Two biased qubits, and one mode with rotating-wave coupling

With Pauli matrices X, Y, Z and an untruncated oscillator a, in units of a's quantum,
H = 0.25(X₁ + X₂) + Z₁ + Z₂ + a†a + [(X₁ − iY₁ + 0.5X₂ − 0.5iY₂)a† + h.c.].
Bound the ground energy E from below, by sums of squares and by constraints on the ground state's moments.

Bounds are rounded outwards (lower ones down, upper ones up). Gaps and percentages come from the printed numbers, unless stated otherwise.

H is real. A Ritz state with up to 8 quanta gives E ≤ −3.363110, which is S ≈ 1.30 below the uncoupled level at −2.062. Dropping the square A†A with A = X₁ − iY₁ + 0.5X₂ − 0.5iY₂ + a leaves −2.5 + 0.25(X₁ + X₂) − Z₁ + 0.5Z₂ − X₁X₂ − Y₁Y₂, so E ≥ −5.0904, a gap of 1.3 S.

Any other squares A†A may be dropped too, if what remains acts on the qubits alone. Letting A combine a, a† and qubit operators of the same symmetry gives −3.8447, closing 72% of that gap. Further terms in A, the best pair first, with the runners-up in brackets:
Z₁a and Z₁a†: −3.3748, 99% closed (in their place, the pair with Z₁Z₂a would reach about −3.5344 and that with X₁X₂a −3.6595).
X₁a and X₁a†: −3.3646, 99.9% closed (in their place, the pair with iY₁a would reach about −3.3646 and that with X₁Z₂a −3.3681).

Pruned and rounded, such a certificate is H = R + Σ Qᵢⱼvᵢ†vⱼ, with Q positive semidefinite and given by its lower triangle:
v = (X₁, iY₁, Z₁X₂, iZ₁Y₂, a, a†, Z₁a, Z₁a†),
Q = [0.112; −0.393, 1.778; −0.11, −0.073, 0.68; 0.144, −0.207, −0.515, 0.43; 0.08, −0.416, 0.08, 0, 0.104; −0.08, 0.416, −0.08, 0, −0.103, 0.104; −0.245, 0.621, 0.55, −0.518, −0.092, 0.092, 0.708; −0.077, 0.379, −0.05, −0.018, −0.092, 0.092, 0.103, 0.084].
Expanding reproduces H's terms with oscillators, here up to adjoints:
X₁a: 0.08 − 0.08 + 0.621 + 0.379 = 1
iY₁a: 0.245 − 0.077 + 0.416 + 0.416 = 1
X₂a: 0.55 − 0.05 = 0.5
iY₂a: 0.518 − 0.018 = 0.5
a†a: 0.104 + 0.104 + 0.708 + 0.084 = 1
Z₁X₂a: 0.08 − 0.08 = 0
a²: −0.103 + 0.103 = 0
Z₁a²: −0.092 + 0.092 = 0
Z₁a†a: −2·0.092 + 2·0.092 = 0
What remains is R = −3.188 + 0.25(X₁ + X₂) + 0.03(Z₁ − Z₂) + 0.146X₁X₂ − 0.288Y₁Y₂, whose lowest eigenvalue gives E ≥ −3.624. This short version closes 85% of the first gap.

Allowing every A that is linear in the oscillator is the same as minimizing ⟨H⟩ over moments of degree 2 with all ⟨A†A⟩ ≥ 0, and gives −3.36331. An eigenstate also has ⟨[H, O]⟩ = 0, which that optimum violates. Of the most violated cases, these four gain most, with shares from unrounded bounds:
[H, Y₁Y₂a] = 0.5iY₁ + iY₂ + 0.5iY₁Z₂ + iZ₁Y₂ − 2i(X₁Y₂a + Y₁X₂a) − Y₁Y₂a + 0.5i(Y₁Z₂a + Z₁Y₂a) + i(Y₁Z₂a² + Y₁Z₂a†a) + 2i(Z₁Y₂a² + Z₁Y₂a†a) has the mean 0.013. Imposed alone, it closes 3.9% of what is left.
[H, X₁X₂a] = −0.5X₁ − X₂ − 0.5X₁Z₂ − Z₁X₂ − X₁X₂a + 2i(X₁Y₂a + Y₁X₂a) + X₁Z₂a² − X₁Z₂a†a + 2(Z₁X₂a² − Z₁X₂a†a) has the mean −0.010. Imposed alone, it closes 2.9% of what is left.
[H, X₁Z₂a] = −Z₂ + 0.5X₁X₂ − 0.5iX₁Y₂ − Z₁Z₂ − 0.5iX₁Y₂a − X₁Z₂a + 2iY₁Z₂a − X₁X₂a² + X₁X₂a†a − i(X₁Y₂a² + X₁Y₂a†a) + 2(Z₁Z₂a² − Z₁Z₂a†a) has the mean 0.0083. Imposed alone, it closes 2.0% of what is left.
[H, iX₁Y₂a] = −0.5X₁ − iY₂ − 0.5X₁Z₂ − iZ₁Y₂ + 2(X₁X₂a − Y₁Y₂a) − iX₁Y₂a − 0.5X₁Z₂a − X₁Z₂a² − X₁Z₂a†a + 2i(Z₁Y₂a² − Z₁Y₂a†a) has the mean 0.012. Imposed alone, it closes 1.8% of what is left.
A ground state has ⟨O†[H, O]⟩ ≥ 0 as well, since O cannot lower its energy. One case limits the fourth moment:
O = a²: ⟨2X₁a†²a − 2iY₁a†²a + X₂a†²a − iY₂a†²a + 2a†²a²⟩ ≤ 0.

In the table O runs over the products whose commutator fits the degree, and ⟨Oᵢ†[H, Oⱼ]⟩ is a positive matrix. A row keeps the bound from a subset of its constraints if that came out higher.
constraints | moments | lower bound | gap/S | time
degree 2: squares | 51 | −3.36331 | 1.5e-4 | 10 ms
and [H, O] | 51 | −3.363190 | 6.2e-5 | 10 ms
and O†[H, O] | 51 | −3.363186 | 5.8e-5 | 20 ms
degree 4: squares alone | 125 | −3.36331 | 1.5e-4 | 40 ms
and O†[H, O] for O = a² | 125 | −3.363188 | 6.0e-5 | 30 ms
and [H, O] | 125 | −3.363144 | 2.6e-5 | 40 ms
and O†[H, O] | 125 | −3.363144* | 2.6e-5 | 0.2 s
*Proved, but the solver was too inaccurate to tell whether these constraints give more.
Squares of degree 4 alone gain nothing, as their quartic terms cannot cancel. The solver's residuals are bounded with the ground state's ‖aᵏψ‖ ≤ 3ᵏ, which follows from taking those powers for O. Maximizing ⟨H⟩ under the last row's constraints gives E ≤ −3.36250 with no trial state.

With ⟨H⟩ held below the Ritz bound, the sixth row encloses these moments of the equal mixture of ground states:
moment | first row's optimum (uncertified) | proved
⟨X₁⟩ | −0.847 | [−0.8483, −0.8476]
⟨Z₁⟩ | −0.221 | [−0.2212, −0.2210]
⟨X₂⟩ | −0.801 | [−0.8018, −0.8012]
⟨Z₂⟩ | −0.481 | [−0.4811, −0.4808]
⟨X₁a⟩ | −1.100 | [−1.1019, −1.1013]
⟨iY₁a⟩ | −0.340 | [−0.3379, −0.3374]
⟨X₂a⟩ | −0.998 | [−0.9997, −0.9991]
⟨iY₂a⟩ | −0.254 | [−0.2519, −0.2513]
⟨a²⟩ | 1.133 | [1.1374, 1.1384]